Twelve spin-polarized electrons on Haldane's sphere at 2l = 15 with Coulomb repulsion in the n = 1 level

N = 12 spin-polarized electrons share the 16 orbitals of one Landau level on a sphere, a finite shell with l = 15/2. That is the value 2l = (5/4) N of the conjugate Laughlin ν = 4/5 state. With n_m the number of pairs of angular momentum 2l − m (m odd), and Haldane's pseudopotentials V_m as coefficients,
H = 0.4965 n₁ + 0.3967 n₃ + 0.3026 n₅ + 0.2624 n₇ + 0.2402 n₉ + 0.2271 n₁₁ + 0.2198 n₁₃ + 0.2169 n₁₅.
These are the rounded values for 1/r (in units of e²/εℓ) in the n = 1 Landau level, with r the chord in magnetic lengths ℓ and radius √(13/2). There is no neutralizing background. Bound the ground-state energy E.

Bounds are rounded outwards (lower ones down, upper ones up), and the certificate's constant down. Gaps come from the printed numbers.

The 8 numbers n_m ≥ 0 sum to 66. Spread evenly over the pair states they give 22.8876, the mean energy of all 1,820 states. The occupations 1111000111111110 of the L_z orbitals give E ≤ 22.6216. An unrestricted determinant (70 ms) gives E ≤ 22.5530. The best vector in 86 occupation states (20 ms) gives E ≤ 22.4794. Gaps to the best upper bound are given as shares of the 0.4082 gained below that mean.

Minimizing ⟨H⟩ over mean n_m, under conditions that every state obeys, bounds E from below. The rank-k density multipole has the square G_k = 12 + 2 Σ R_k(m) n_m ≥ 0, where the 6j symbol in R_k(m) = 16(−1)^m{15/2 15/2 15−m; 15/2 15/2 k} makes it a polynomial in x = (15 − m)(16 − m)/127.5 − 1: R₁ = x, R₂ = (255 x² + 2 x − 85)/168. The four holes form h_m = n_m − (1/2) w_m ≥ 0 pairs in a channel of w_m states, so n₁ ≥ 29/2, n₃ ≥ 25/2, n₅ ≥ 21/2 and so on.
With G₁ alone, the minimum 20.7278 has n₁ = 3.9 and n₅ = 62.1, where R₁ ≈ 0.647, −0.137 and G₁ = 0. Dually, with rounded multipliers, every V_m ≥ 0.3365 + 0.2472 R₁, and Σ R_k n_m ≥ −6, so E ≥ 66·0.3365 − 6·0.2472 ≥ 20.7258.
With G₁ and G₂ alone, the minimum 22.1008 has n₁ ≈ 15.74, n₅ ≈ 39.50 and n₁₅ ≈ 10.76, where R₂ ≈ 0.137, −0.479, 1.000 and G₁ = G₂ = 0. Dually, again with rounded multipliers, every V_m ≥ 0.3584 + 0.2007 R₁ + 0.0592 R₂, so E ≥ 66·0.3584 − 6·0.2599 ≥ 22.0950.
With G₁, …, G₃ alone, the minimum 22.1179 has n₁ ≈ 16.23, n₅ ≈ 36.08, n₇ ≈ 3.79 and n₁₅ = 9.9, where R₃ ≈ −0.282, 0.187, 0.454, −1.000 and G₁ = G₂ = G₃ = 0.
With G₁, …, G₅ alone, the minimum 22.2514 has n₁ ≈ 15.54, n₃ ≈ 4.37, n₅ ≈ 30.91 and n₁₁ ≈ 15.17, where R₅ ≈ −0.443, 0.375, −0.195, 0.348 and G₁ = G₂ = G₅ = 0.
Each row gives the bound, and the multipole that its minimum violates most, both from unrounded n_m.
conditions | E ≥ | gap | worst multipole | time
G_k, k ≤ 1 | 20.7278 | 429% | G₂ = −46 | <1 ms
G_k, k ≤ 2 | 22.1008 | 93% | G₅ = −39 | <1 ms
G_k, k ≤ 3 | 22.1179 | 89% | G₅ = −38 | <1 ms
G_k, k ≤ 4 | 22.1179 | 89% | G₅ = −38 | <1 ms
G_k, k ≤ 5 | 22.2514 | 56% | G₆ = −28 | <1 ms
G_k, k ≤ 6 | 22.3605 | 29% | G₁₃ = −9.0 | 1 ms
G_k, k ≤ 8 | 22.3753 | 26% | G₁₀ = −10 | 2 ms
G_k, k ≤ 10 | 22.3794 | 24% | G₁₃ = −4.2 | 2 ms
G_k, k ≤ 12 | 22.3794 | 24% | G₁₃ = −4.2 | 2 ms
G_k, k ≤ 15 | 22.3913 | 22% | all ≥ 0 | 2 ms
all G_k, holes | 22.4638 | 3.8% | all ≥ 0 | 3 ms
Onsager's choice, subtracting the potential's own multipole expansion, gives 21.7928 (gap 168%).

A rounded certificate for the full linear program subtracts
0.06744 G₁ + 0.08811 h₁ + 0.04544 h₃ + 0.00954 h₉ + 0.01971 h₁₁ + 0.02722 h₁₃ + 0.03067 h₁₅
from H, leaving the constant 1.270405 and pair energies ≥ 0.321108. So E ≥ 66·0.321108 + 1.270405 ≥ 22.4635. The best trial state's excess of 0.0159 over that sits, by unrounded values, in h₉ (41%), h₁₁ (25%), h₃ (13%), h₁₃ (13%) and h₁₅ (7%), with the other 1% in smaller terms. The unrounded certificate, which isn't printed, proves the stronger 22.4638.

For cubic O, O†O + OO† has no three-body part, so it constrains the n_m too. Its positivity for O = a†a†a† (T1: 18 blocks up to 3×3, 20 ms) leaves the bound as it is. Adding O = a†a†a (T2: 22 blocks up to 8×8, 50 ms) gives 22.4743 (gap 1.2%). In all, 22.4743 ≤ E ≤ 22.4794, with the lower bound from the run with T2, whose own certificate isn't printed.

The mean n_m at each optimum, and the structure factor from all the unrounded n_m (uncertified):
m | x | spread evenly | linear program | + T1, T2 | best trial
1 | 0.65 | 15.95 | 14.50 | 14.50 | 14.50
3 | 0.22 | 13.75 | 12.50 | 12.50 | 12.54
5 | −0.14 | 11.55 | 12.55 | 13.40 | 13.46
7 | −0.44 | 9.35 | 12.45 | 10.60 | 10.52
9 | −0.67 | 7.15 | 6.50 | 7.40 | 7.17
11 | −0.84 | 4.95 | 4.50 | 4.60 | 4.70
13 | −0.95 | 2.75 | 2.50 | 2.50 | 2.57
15 | −1.00 | 0.55 | 0.50 | 0.50 | 0.54
G_k/12 for k = 1, …, 12, linear program: 0, 0.02, 0.70, 0.35, 0.09, 0.44, 0.42, 0.22, 0.38, 0.42, 0.16, 0.04.
+ T1, T2: 0.00, 0.06, 0.62, 0.37, 0.20, 0.30, 0.39, 0.41, 0.34, 0.24, 0.18, 0.15.
Best trial: 0.00, 0.07, 0.58, 0.41, 0.18, 0.30, 0.40, 0.41, 0.34, 0.25, 0.16, 0.15.

Adding ⟨H⟩ ≤ 22.4794 and extremizing each quantity proves that every ground state has 14.50 ≤ ⟨n₁⟩ ≤ 14.58, 12.50 ≤ ⟨n₃⟩ ≤ 12.64, 6.67 ≤ ⟨G₃⟩ ≤ 7.69 and G₁ ≤ 0.0657. As L(L + 1) = 63.75 G₁ and no level has L = 1, its angular momentum is L = 0, out of a possible 24.